Sums of squares for a spin-½ chain with XZX, XZ, ZX and YY terms

Each site n ∈ ℤ has a spin ½, with Pauli matrices Xₙ, Yₙ, Zₙ, and

H = Σₙ [XₙZₙ₊₁Xₙ₊₂ + 0.5 (XₙZₙ₊₁ + ZₙXₙ₊₁ + YₙYₙ₊₁)].

Bound the ground-state energy per site, e, by writing H as a constant plus squares.

Bounds are rounded outwards (lower ones down, upper ones up), but values after ≈ are rounded to the nearest. Gaps come from the printed numbers, unless stated otherwise.

Term by term, e ≥ −2.5. Anticommuting terms do better, with a term shared among its translates where that helps: (0.25X₁Z₂ + 0.25X₂Z₃)² = 0.125, (0.25Z₁X₂ + 0.25Z₂X₃)² = 0.125 and (X₁Z₂X₃ + 0.5Y₃Y₄)² = 1.25, so e ≥ −√0.125 − √0.125 − √1.25 ≥ −1.826.

A square A†A has a nonnegative mean, and a Pauli string's lies in [−1, 1]. Write ≃ for equality once summed over translates.
A = 1 + X₁Z₂ + Y₁Y₂ + X₂Z₃X₄ has A†A = 4 + 2X₁Z₂ + 2Y₁Y₂ + 2Z₁X₂ + 2X₂Z₃X₄ ≃ 4 + 2X₁Z₂ + 2Y₁Y₂ + 2Z₁X₂ + 2X₁Z₂X₃.
The summand of H is then ≃ 0.25 A†A − 1 + 0.5 X₁Z₂X₃, so e ≥ −1 − 0.5 = −1.5.

A better choice:
B = 5 + 2Y₃Y₄ + 3Z₃X₄ + 4X₁Z₂X₃ has B†B = 54 + 12X₃Z₄ + 20Y₃Y₄ + 30Z₃X₄ + 40X₁Z₂X₃ ≃ 54 + 12X₁Z₂ + 20Y₁Y₂ + 30Z₁X₂ + 40X₁Z₂X₃.
C = 2 + X₁Z₂ + Y₁Y₂ + 2X₂Z₃X₄ has C†C = 10 + 4X₁Z₂ + 4Y₁Y₂ + 2Z₁X₂ + 8X₂Z₃X₄ ≃ 10 + 4X₁Z₂ + 4Y₁Y₂ + 2Z₁X₂ + 8X₁Z₂X₃.
D = 5 + 3X₁Z₂ + 2Y₁Y₂ + 4X₂Z₃X₄ has D†D = 54 + 30X₁Z₂ + 20Y₁Y₂ + 12Z₁X₂ + 40X₂Z₃X₄ ≃ 54 + 30X₁Z₂ + 20Y₁Y₂ + 12Z₁X₂ + 40X₁Z₂X₃.
The summand of H is then ≃ (5/432) B†B + (1/48) C†C + (1/108) D†D − 4/3, so e ≥ −4/3 ≈ −1.3333.

Matrix-product states of bond dimension χ give e ≤ −1.233 (χ = 2) and −1.259 (χ = 4 to 32). From its unrounded means, the best has ⟨B†B⟩ = 2.82, ⟨C†C⟩ = 0.70 and ⟨D†D⟩ = 2.8. With their weights these contribute 0.033 + 0.015 + 0.026 = 0.074, which up to rounding is its excess over −4/3. The best product state found has −1.000, which puts the correlation energy at about 0.259. Gaps to −1.259 below are fractions of that.

A semidefinite program finds the best squares built from all strings, of limited length, in a window of sites, with leftover terms of H bounded by their size:

most factors | most sites spanned | window | strings | e ≥ | gap | time
1 | 1 | 4 | 13 | −2.5 | 479% | 0.02 s
1 | 1 | 12 | 37 | −2.5 | 479% | 0.03 s
2 | 2 | 4 | 40 | −1.305 | 18% | 0.03 s
2 | 2 | 10 | 112 | −1.293 | 13% | 0.3 s
2 | 3 | 6 | 100 | −1.282 | 8.9% | 0.2 s
3 | 3 | 4 | 112 | −1.301 | 16% | 0.2 s
3 | 3 | 6 | 208 | −1.281 | 8.5% | 2 s
2 | 3 | 10 | 184 | −1.276 | 6.6% | 2 s

So −1.276 ≤ e ≤ −1.259. The lower bound comes from the row (2, 3, 10), by a separate certificate that is not printed. The row (2, 3, 6) falls from −1.282 to −1.289 when the squares may not use Xₙ anywhere, −1.284 without XₙZₙ₊₁, −1.284 without ZₙXₙ₊₁, −1.283 without XₙYₙ₊₁, −1.283 without YₙXₙ₊₁, −1.283 without ZₙYₙ₊₁ and −1.283 without YₙZₙ₊₁. Dropping XₙXₙ₊₁ alone widens its unrounded gap by under 2%. Other strings, which it uses no more than these, were not tested.

uncertified mean | best row's optimum | trial state
XₙZₙ₊₁Xₙ₊₂ | −0.884 | −0.885
XₙZₙ₊₁ | −0.362 | −0.389
ZₙXₙ₊₁ | −0.362 | −0.389
YₙYₙ₊₁ | −0.061 | 0.028